Exactly solvable pieces for the SU(4) Heisenberg model on a bond-depleted triangular lattice, J = (1, 1, 1, 1)

SU(4) spins, each with four colours, sit on an infinite triangular lattice with 1/3 of its bonds removed. Its 2D cell has two sites (A, B), and A(1,0) is A shifted by (1,0) cells. Each cell's four bonds form four symmetry classes:
class 1, J₁ = 1: A–A(1,0) (making chains)
class 2, J₂ = 1: A–B (making dimers)
class 3, J₃ = 1: A–B(−1,0) (making dimers)
class 4, J₄ = 1: A–B(0,1) (making dimers)
H = Σ J Pᵢⱼ counts each bond once, and Pᵢⱼ swaps two sites' colours. Bound the ground-state energy per site, e.

Decimal bounds are rounded outwards (lower ones down, upper ones up). Gaps and percentages come from the printed numbers.

Let pₖ be the mean of ⟨P⟩ over class k. The classes have 1/2, 1/2, 1/2 and 1/2 bonds per site, so e = (1/2)p₁ + (1/2)p₂ + (1/2)p₃ + (1/2)p₄. An operator inequality on a small piece, averaged over its symmetry copies, constrains p₁, p₂, p₃ and p₄ in any state. Minimizing e under such constraints gives a lower bound. A piece's sites are numbered as listed. The sum C of all swaps within a set equals Σ (column − row) over the boxes of its Young diagram, which has at most four rows, and subsets' diagrams combine by the Littlewood–Richardson rule. Diagrams are given by row lengths, in the order of the C terms.

Single bonds allow −1 ≤ p₁, p₂, p₃, p₄ ≤ 1, so e ≥ −2, with the optimum p = (−1, −1, −1, −1).

Stars.
(a) On the four-arm star {A, B, A(1,0), B(−1,0), B(0,1)}, P₁₂+P₁₃+P₁₄+P₁₅ = C(1…5) − C(2…5) has minimum −3, at [2,1³] [2,1,1] (C = −5, −2), and next −2, for example at [2,2,1] [2,2] (C = −2, 0). Its bonds 1–3 (class 1), 1–2 (class 2), 1–4 (class 3) and 1–5 (class 4) give p₁ + p₂ + p₃ + p₄ ≥ −3, which the last optimum's −4 violates.
By (a), e = (1/2)(p₁ + p₂ + p₃ + p₄) ≥ −3/2, now at p = (0, −1, −1, −1).

Simplices gain nothing, as p = (0, −1, −1, −1) still satisfies the one inequality kept for these pieces: p₁ + p₂ + p₃ ≥ −3, from equal weights on the triangle {A, B, A(1,0)}.

Pieces with weighted inner bonds.
(b) On the triangle {B, A, A(1,0)}, 2(P₁₂+P₁₃) − P₂₃ = 2C(1…3) − 3C(2,3) has minimum −3, at [1³] [1,1] (C = −3, −1) and [2,1] [2] (C = 0, 1), and next 3, for example at [2,1] [1,1] (C = 0, −1). Its bonds 2–3 (class 1), 1–2 (class 2) and 1–3 (class 3), counted with their weights, give −p₁ + 2p₂ + 2p₃ ≥ −3, which the last optimum's −4 violates.
The new optimum also rests on a piece of an earlier kind.
(c) On the five-arm star {A, B, A(1,0), A(−1,0), B(−1,0), B(0,1)}, P₁₂+P₁₃+P₁₄+P₁₅+P₁₆ = C(1…6) − C(2…6) has minimum −3, at [2,2,1,1] [2,2,1] (C = −5, −2) and [3,1³] [3,1,1] (C = −3, 0), and next −2, for example at [3,2,1] [3,2] (C = 0, 2). Its bonds 1–3, 1–4 (class 1), 1–2 (class 2), 1–5 (class 3) and 1–6 (class 4) give 2p₁ + p₂ + p₃ + p₄ ≥ −3, which the last optimum's −3 just meets.
By p₄ ≥ −1, (c) and (b), e = (1/5)p₄ + (3/10)(2p₁ + p₂ + p₃ + p₄) + (1/10)(−p₁ + 2p₂ + 2p₃) ≥ −1/5 − 9/10 − 3/10 = −7/5, now at p = (−1/5, −3/5, −1, −1).

Trial states give upper bounds.
A group of n sites, antisymmetrized in n colours, has P = −1 inside. Between groups of n and m sites with s colours in common, ⟨P⟩ = s/(nm).
Colour {A, B, A(1,0)} with 1,2,3 and {B(1,0)} with 4, and repeat by (2,0) and (0,1). Then p₁ = (−1 + 1/3)/2 = −1/3, p₂ = (−1 + 0)/2 = −1/2, p₃ = (−1 + 0)/2 = −1/2 and p₄ = (0 + 1/3)/2 = 1/6, so e ≤ −7/12 < −0.5833.
Colour {A, B, A(1,0), B(−1,0)} with 1,2,3,4, and repeat by (2,0) and (0,1). Then p₁ = (−1 + 1/4)/2 = −3/8, p₂ = (−1 + 1/4)/2 = −3/8, p₃ = −1 and p₄ = 1/4, so e ≤ −3/4 = −0.75.
Random colours have e = 1/2, and the second state gains 5/4 on that.

Each row keeps the pieces above it, except in the last column. Gaps run from the exact fractions above to the −3/4 of the second state, relative to that gain.
pieces added | inequalities kept for these pieces (the strongest for each left side) | e ≥ | gap | e ≥ from these and single bonds
single bonds | 8 | −2.0000 | 100% | −2.0000
stars | 19 | −1.5000 | 60% | −1.5000
simplices | 1 | −1.5000 | 60% | −2.0000
pieces with weighted inner bonds | 31 | −1.4000 | 52% | −2.0000
Of the inequalities kept in all rows together, 47 aren't printed above, as no bound in the table needs them.

So −1.4000 ≤ e ≤ −0.7500. The second state leaves slack 5/4 in p₄ ≥ −1, 9/8 in (c) and 5/8 in (b). Multiplied by 1/5, 3/10 and 1/10, that is 38%, 52% and 10% of the gap of 13/20. With e ≤ −3/4, single bonds and the lettered inequalities force p₁ ≤ 0.667.

Varying J₃ alone also uses:
  2p₁ + p₂ + p₄ ≥ −3, from equal weights on the four-arm star {A, B, A(1,0), A(−1,0), B(0,1)}
The bound is then a broken line:
J₃ | optimal p | e ≥
0 to 1/2 | (−1/2, −1, 0, −1) | −5/4
1/2 to 1 | (−1/5, −1, −3/5, −1) | −11/10 − (3/10)J₃
1 to 2 | (−1/5, −3/5, −1, −1) | −9/10 − (1/2)J₃